Consistent marginals for the spin-(1, ½, ½) Heisenberg three-leg ladder

Each cell n ∈ ℤ has spins aₙ, bₙ and cₙ of lengths 1, ½ and ½ (ħ = 1), and

H = Σₙ [aₙ·aₙ₊₁ + bₙ·bₙ₊₁ + cₙ·cₙ₊₁ + 0.5 (aₙ·bₙ + bₙ·cₙ)].

Bound the ground-state energy per cell, e, by requiring a cluster's density matrix to look translation invariant.

Gaps and percentages come from the printed, rounded numbers, unless stated otherwise.

On the consecutive sites c₁, a₂, b₂, c₂, a₃, b₃, c₃, a₄ (written c₁…a₄), sharing each term equally among its copies gives

K = (1/2) (a₂·a₃ + a₃·a₄ + c₁·c₂ + c₂·c₃) + b₂·b₃ + (1/4) (a₂·b₂ + a₃·b₃ + b₂·c₂ + b₃·c₃),

whose translates add up to H. The lowest sectors of K begin at −2.90324 for total spin ½ (43 multiplets), −2.846 for 3/2 (59) and −2.130 for 5/2 (46). So e ≥ −2.9033 (bounds are verified and rounded outwards). Averaged over translations, the true state has the same reduced density matrix (marginal) on c₁…a₃ and c₂…a₄, and minimizing ⟨K⟩ under that condition raises the bound to −2.8596. To see what matters, each row below requires one more operator to have the same mean on all its copies in the cluster. Each was picked for its gain and simplicity, from up to 13 tried at that step. Any last rows that gained almost nothing are left out.

operator | copies' means in the previous optimal density matrix | e ≥ | part of the full gain so far | lost if only this row is dropped (from unrounded values)
cₙ·aₙ₊₁ | −0.49, −0.21, −0.50 | −2.8716 | 73% | 42%
aₙ·bₙ | −0.395, −0.323 | −2.8666 | 84% | 8%
bₙ·aₙ₊₁ | 0.295, 0.260 | −2.8627 | 93% | 7%
cₙ·bₙ₊₁ | 0.095, 0.115 | −2.8610 | 97% | 4%
(aₙ·bₙ)(cₙ·aₙ₊₁) | 0.084, 0.104 | −2.8605 | 98% | 1%

The multipliers of these conditions add terms that cancel between translates. Rounded, they give the certificate

K′ = 0.5 a₂·a₃ + 0.5 a₃·a₄ + b₂·b₃ + 0.5 c₁·c₂ + 0.5 c₂·c₃ + 0.14 a₂·b₂ + 0.36 a₃·b₃ + 0.25 b₂·c₂ + 0.25 b₃·c₃ − 0.06 c₁·a₂ + 0.12 c₂·a₃ − 0.06 c₃·a₄ + 0.22 b₂·a₃ − 0.22 b₃·a₄ − 0.18 c₁·b₂ + 0.18 c₂·b₃ − 0.04 (a₂·b₂)(c₂·a₃) + 0.04 (a₃·b₃)(c₃·a₄).

The lowest sectors of K′ begin at −2.8606 for total spin ½, −2.8604 for 3/2 and −2.256 for 5/2. So e ≥ −2.8606. The last row's −2.8605 uses the multipliers before rounding, and the full −2.8596 uses all the conditions, in separate certificates.

Matrix-product states of bond dimension χ give e ≤ −2.196 (χ = 2), −2.358 (χ = 4), −2.481 (χ = 8), −2.509 (χ = 16) and −2.522 (χ = 32). The best product state found has −1.875, so the correlation energy is about 0.647. The table's three lower bounds impose no condition, equal means for the terms of H, and equal marginals. The gap from the third to −2.522 is given relative to the correlation energy.

best cluster tried of each length | states | no condition | terms of H | marginals | gap | time
a₁…c₂ | 144 | −3.595 | −3.595 | −3.595 | 166% | 0.1 s
a₁…a₃ | 432 | −3.112 | −3.108 | −3.104 | 90% | 0.2 s
c₁…a₄ | 864 | −2.9033 | −2.889 | −2.8596 | 52% | 0.3 s
b₁…a₄ | 1728 | −2.780 | −2.738 | −2.690 | 26% | 0.7 s
b₁…b₄ | 3456 | −2.800 | −2.724 | −2.679 | 24% | 3 s

Hence −2.679 ≤ e ≤ −2.522. The lower bound comes from the marginals on b₁…b₄, by a separate certificate that is not printed. On b₁…b₄, operators outside H close 22% of the gap left at −2.724.

uncertified mean (a selection) | optimum on 8 spins | on 10 | trial state
aₙ·aₙ₊₁ | −1.481 | −1.441 | −1.345
bₙ·bₙ₊₁ | −0.662 | −0.424 | −0.379
cₙ·cₙ₊₁ | −0.490 | −0.470 | −0.417
aₙ·bₙ | −0.323 | −0.477 | −0.512
bₙ·cₙ | −0.130 | −0.209 | −0.251
cₙ·aₙ₊₁ | −0.133 | −0.211 | −0.284
bₙ·aₙ₊₁ | 0.285 | 0.377 | 0.397
cₙ·bₙ₊₁ | 0.111 | 0.156 | 0.183

The optimum has entropy 2.54 bits on c₁…a₄ but 3.82 on c₁…a₃, a drop that no translation-invariant state can have. On b₁…b₄ the drop is 1.1 bits.

With coefficient g on O = aₙ·bₙ + bₙ·cₙ, equal marginals within b₁…a₄ and freshly optimized trial states with χ ≤ 16 give:

g | e ≥ | e ≤ | product state | gap | ⟨O⟩ at the optimum | in the trial state
0.25 | −2.551 | −2.339 | −1.687 | 33% | −0.398 | −0.567
0.5 | −2.690 | −2.509 | −1.875 | 29% | −0.697 | −0.771
0.75 | −2.890 | −2.719 | −2.062 | 26% | −0.882 | −0.904
1 | −3.125 | −2.957 | −2.250 | 24% | −0.995 | −0.994
1.5 | −3.656 | −3.483 | −2.625 | 20% | −1.109 | −1.099